7 + 2 unequal charges on the sphere S³ with the long-range repulsion −r

9 classical particles lie on the unit sphere in ℝ⁴: 7 of kind A with charge q = 1 and 2 of kind B with charge q = 10. A pair at chord distance r has the energy qq′ times −r. Enclose the lowest total energy E₀.

Bounds are rounded outwards (lower ones down, upper ones up). Unless stated otherwise, gaps come from the printed bounds.

With t = x·y = 1 − r²/2, two unit charges have f(t) = −(2 − 2t)^(1/2). The zonal polynomials of S³ are P₁ = t, P₂ = (4t² − 1)/3, P₃ = 2t³ − t, P₄ = (16t⁴ − 12t² + 1)/5, … By the addition theorem, Σ_ij z_i z_j P_k(t_ij) ≥ 0 for any weights z.

First take z = q. Then any h = Σ c_k P_k ≤ f with c₁, c₂, … ≥ 0 gives E₀ ≥ [729c₀ − 207h(1)]/2, as Σq = 27 and Σq² = 207. That is the Delsarte–Yudin problem for M = 81/23 ≈ 3.522 equal particles. If their low multipoles vanished, a particle's partners would have Σ t^j = M⟨t^j⟩ − 1, with the uniform average ⟨t^j⟩, that is −1, −0.1196, … The best h of degree m touches f at the nodes t of their Gauss or Radau rule, with weights w, and proves 103.5 Σ w f. The table uses the unrounded t and w.
m | t (w) | f(t) | lower bound
1 | −0.397 (2.52) | −1.671 | −436.20

A single h touches f at the same t for all pairs, whatever their charges. Instead give pairs of the kinds a and b their own h_ab = c_ab + Σ G_k[a, b] P_k ≤ f. If the matrices G_k are positive semidefinite, each multipole term T_k = ½ Σ_ij q_i q_j G_k[a_i, a_j] P_k(t_ij) is nonnegative, and E is a constant plus Σ_pairs qq′(f − h_ab) + Σ T_k. A certificate of degree 3, checked in interval arithmetic, is
h_AA = −1.3759 + 0.8037 P₁ + 0.1171 P₂ + 0.1069 P₃
h_AB = −1.41304 + 0.6424 P₁ + 0.0148 P₂ − 0.0194 P₃
h_BB = −1.48691 + 0.5135 P₁ + 0.0019 P₂ + 0.0036 P₃
The G_k pass an exact positivity test, with determinants 2.2×10⁻⁵, 3.5×10⁻⁶, 8.5×10⁻⁶. The constant is qq′c_ab for each pair, less ½q² Σ_k G_k[a, a] for each particle:
E₀ ≥ 21 × (−1.3759) + 140 × (−1.41304) + 100 × (−1.48691) − 3.5 × 1.0277 − 100 × 0.519 = −430.90745.

Semidefinite programs give the best certificates. The middle columns are the dual optimum's nearest shell with at least 0.05 partners, as t (partners), and are uncertified.
degree | A around A | A around B | B around B | lower bound | seconds
1 | 0.269 (6) | −0.165 (7) | −0.854 (1) | −431.664 | 0.07
2 | 0.453 (6) | −0.227 (7) | −0.806 (1) | −431.331 | 0.1
3 | 0.59 (3.64) | −0.18 (7) | −0.843 (1) | −430.896 | 0.1
4 | 0.589 (3.64) | −0.18 (7) | −0.843 (1) | −430.896 | 0.2
7 | 0.59 (3.64) | −0.18 (7) | −0.843 (1) | −430.896 | 0.3
14 | 0.589 (3.64) | −0.18 (7) | −0.843 (1) | −430.896 | 0.7

The best of 800 numerical descents has its nearest pairs in these ranges (up to four in a row).
pairs | t (partners) | energy of all such pairs
A around A | 0.66 (1.71), 0.56 (1.71), −0.03 (1.71), −0.37 (0.86) | −24.138
A around B | −0.15 (6), −0.27 (1) | −214.214
B around B | −0.85 (1) | −192.360
So −430.896 ≤ E₀ ≤ −430.712. Relative to the correlation energy (the 76.24 saved over random positions), the gap is 7.2% with a single h of degree 1, and with matrices 1.2% at degree 1, 0.81% at 2, 0.24% at 3, 0.24% at 4, 0.24% at 7 and 0.24% at 14.

From unrounded values, the last gap comes from T₃ (41%), T₂ (30%), f − h on AA pairs (16%), f − h on AB pairs (13%) and other terms, each no larger (under 1% in all). In the degree-14 certificate, the top eigenvectors of G₁, G₂, …, times the charges, weight a B 7.99, 1.26, −1.82 times as much as an A, against the charge ratio 10.